The saturation field of the spin-(1, ½) Heisenberg comb on a J₁–J₂ backbone

Each cell n ∈ ℤ has spins aₙ and bₙ of lengths 1 and ½ (ħ = 1), and

H = H₀ − h Sᶻ_total, with H₀ = Σₙ [aₙ·aₙ₊₁ + 0.5 aₙ·bₙ + 0.75 aₙ·aₙ₊₂].

Bracket h_sat, the least h at which the polarized state is a ground state.

Upper bounds are rounded up.

The polarized state has ⟨H₀⟩ = 1 + 0.5 × 1/2 + 0.75 × 1 = 2 per cell. A magnon (one spin lowered by a step) of momentum k costs an eigenvalue of h + T, where the Hermitian matrix T has

T_aa = −3.75 + 2 cos k + 1.5 cos 2k, T_bb = −0.5, T_ab = 0.25√2.

With u = cos k, det(h + T) = h² + 3u²h + 2uh − 5.75h − 1.5u² − u + 2.5. This is h(h − 0.75) at k = 0 and h² − 4.75h + 2 at k = π. Over all k, the largest root in h occurs at cos k = −1/3. Below it a magnon lowers the energy, so h_sat ≥ h₁ = (73 + √3793)/24 ≈ 5.607806.

For each spin let ν = s − Sᶻ and β = S⁺/√(2s). Then, summing the quadratic form over sites, H = const + β†(h + T)β + V, with

V = Σₙ [ν(aₙ)ν(aₙ₊₁) + 0.5 ν(aₙ)ν(bₙ) + 0.75 ν(aₙ)ν(aₙ₊₂) + (h − 3.75) ν(aₙ)(ν(aₙ) − 1)/2].

Every part is nonnegative at h₁, so h_sat = h₁ exactly.

For comparison, H is the sum of the translates of

K = (1/2) (a₁·a₂ + a₂·a₃) + (1/4) (a₁·b₁ + a₂·b₂) + (3/4) a₁·a₃ − h[(1/3) (aᶻ₁ + aᶻ₂ + aᶻ₃) + (1/2) (bᶻ₁ + bᶻ₂)],

whose polarized state lies below all its states with 1, 2, 3 and 4 magnons beyond h ≈ 6.2182, 5.119, 3.813 and 2.814 respectively (no larger number needs more than the highest of these), so h_sat ≤ 6.219. Adding to K the best terms that cancel between translates gives 5.60781.

With coupling g on aₙ·aₙ₊₂, the cluster b₁…a₄ confirms each h₁ as h_sat to 0.00001:

g | h₁ | reached at
−0.75 | (19 + √233)/8 ≈ 4.2830 | k = π
0.375 | (59 + √2281)/24 ≈ 4.4483 | cos k = −2/3
1.125 | 6.9915 | cos k = −2/9
1.5 | (107 + √9097)/24 ≈ 8.4324 | cos k = −1/6
2.25 | 11.3726 | cos k = −1/9
3 | (89 + √6907)/12 ≈ 14.3424 | cos k = −1/12